An electron in a tetragonal nanocrystal with 20 facets

In nm, the crystal is cut out by x + y ≤ 3, x + z ≤ 3 and x + y + 2z ≤ 4, with their images under all sign changes and the exchange of x and y. Bound the lowest eigenvalue λ of the continuum −∇² with hard walls, and the confinement energy 38.1λ/m meV for an effective mass of m = 0.2 electron masses.

Bounds are rounded outwards (lower ones down, upper ones up). Gaps, percentages and energies in meV come from the printed bounds.

facet | copies | corners | area | distance from (0, 0, 0) | copies×area/distance
x + y = 3 | 4 | (5/2, 1/2, −1/2), (1/2, 5/2, −1/2), (0, 3, 0), (1/2, 5/2, 1/2), (5/2, 1/2, 1/2), (3, 0, 0) | 5√2/2 | 3√2/2 | 20/3
x + z = 3 | 8 | (3, 0, 0), (5/2, 1/2, 1/2), (2, 0, 1), (5/2, −1/2, 1/2) | √2/2 | 3√2/2 | 8/3
x + y + 2z = 4 | 8 | (0, 0, 2), (2, 0, 1), (5/2, 1/2, 1/2), (1/2, 5/2, 1/2), (0, 2, 1) | 2√6 | 2√6/3 | 24

The volume is 10 + 4 + 64/3 = 106/3, and a ball of that volume has a lower level (Faber–Krahn), so λ ≥ 2.381. A trial state that is constant on scaled copies of the surface gives λ ≤ π²Σ(area/distance)/(3×volume) ≈ π²×33.333/(3×35.333), at most 3.104.

The section at height z or −z has the area S = 18 − 4z² for 0 ≤ z ≤ 1/2, 28 − 24z + 4z² for 1/2 ≤ z ≤ 1 and 32 − 32z + 8z² for 1 ≤ z ≤ 2. By Faber–Krahn in the plane it costs at least V = (2.4048255…)²π/S, so the lowest level of −f″ + Vf is a lower bound. With each slab's least V, integrate −f″ + Vf = 2.12f downwards from f(2) = 0:

down to z | largest S | V ≥ | −f′/f
1.9 | 0.08000 | 227 | 16.6
1.8 | 0.3200 | 56.7 | 8.80
1.7 | 0.7200 | 25.2 | 6.02
1.6 | 1.280 | 14.1 | 4.54
1.5 | 2.000 | 9.08 | 3.62
1.4 | 2.880 | 6.30 | 2.97
1.3 | 3.920 | 4.63 | 2.49
1.2 | 5.120 | 3.54 | 2.11
1.1 | 6.480 | 2.80 | 1.80
1 | 8.000 | 2.27 | 1.54
0.9 | 9.640 | 1.88 | 1.31
0.8 | 11.36 | 1.59 | 1.11
0.7 | 13.16 | 1.38 | 0.933
0.6 | 15.04 | 1.20 | 0.769
0.5 | 17.00 | 1.06 | 0.615
0.4 | 17.36 | 1.04 | 0.477
0.3 | 17.64 | 1.02 | 0.350
0.2 | 17.84 | 1.01 | 0.231
0.1 | 17.96 | 1.01 | 0.116
0 | 18.00 | 1.00 | 0.0040

With no node and f still growing at the middle, λ ≥ 2.12. Among states even under x → −x, y → −y and z → −z, Liu's Crouzeix–Raviart bound (11452 faces) puts the first two levels above 2.57 and 6.13. Given the second, Lehmann–Goerisch turns each Ritz upper bound into a lower one, here with polynomials on 72 tetrahedra:

degree | functions | lower | upper | gap/upper | time
2 | 101 | 2.699 | 2.737 | 1.4% | 20 ms
3 | 333 | 2.7147 | 2.7171 | 0.088% | 40 ms
4 | 782 | 2.71564 | 2.71616 | 0.019% | 90 ms
6 | 2619 | 2.715886 | 2.715960 | 0.0027% | 0.4 s

With 2.715886 ≤ λ ≤ 2.715960, the energy is 517.376 to 517.391 meV, of which Faber–Krahn proves 88% and the slices 78%. The lowest level that is odd under x → −x lies in [4.9353, 4.9372], by the same method, so it is 422.78 to 423.17 meV higher. The lowest level that is odd under z → −z lies in [6.5643, 6.5660], by the same method, so it is 733.10 to 733.45 meV higher.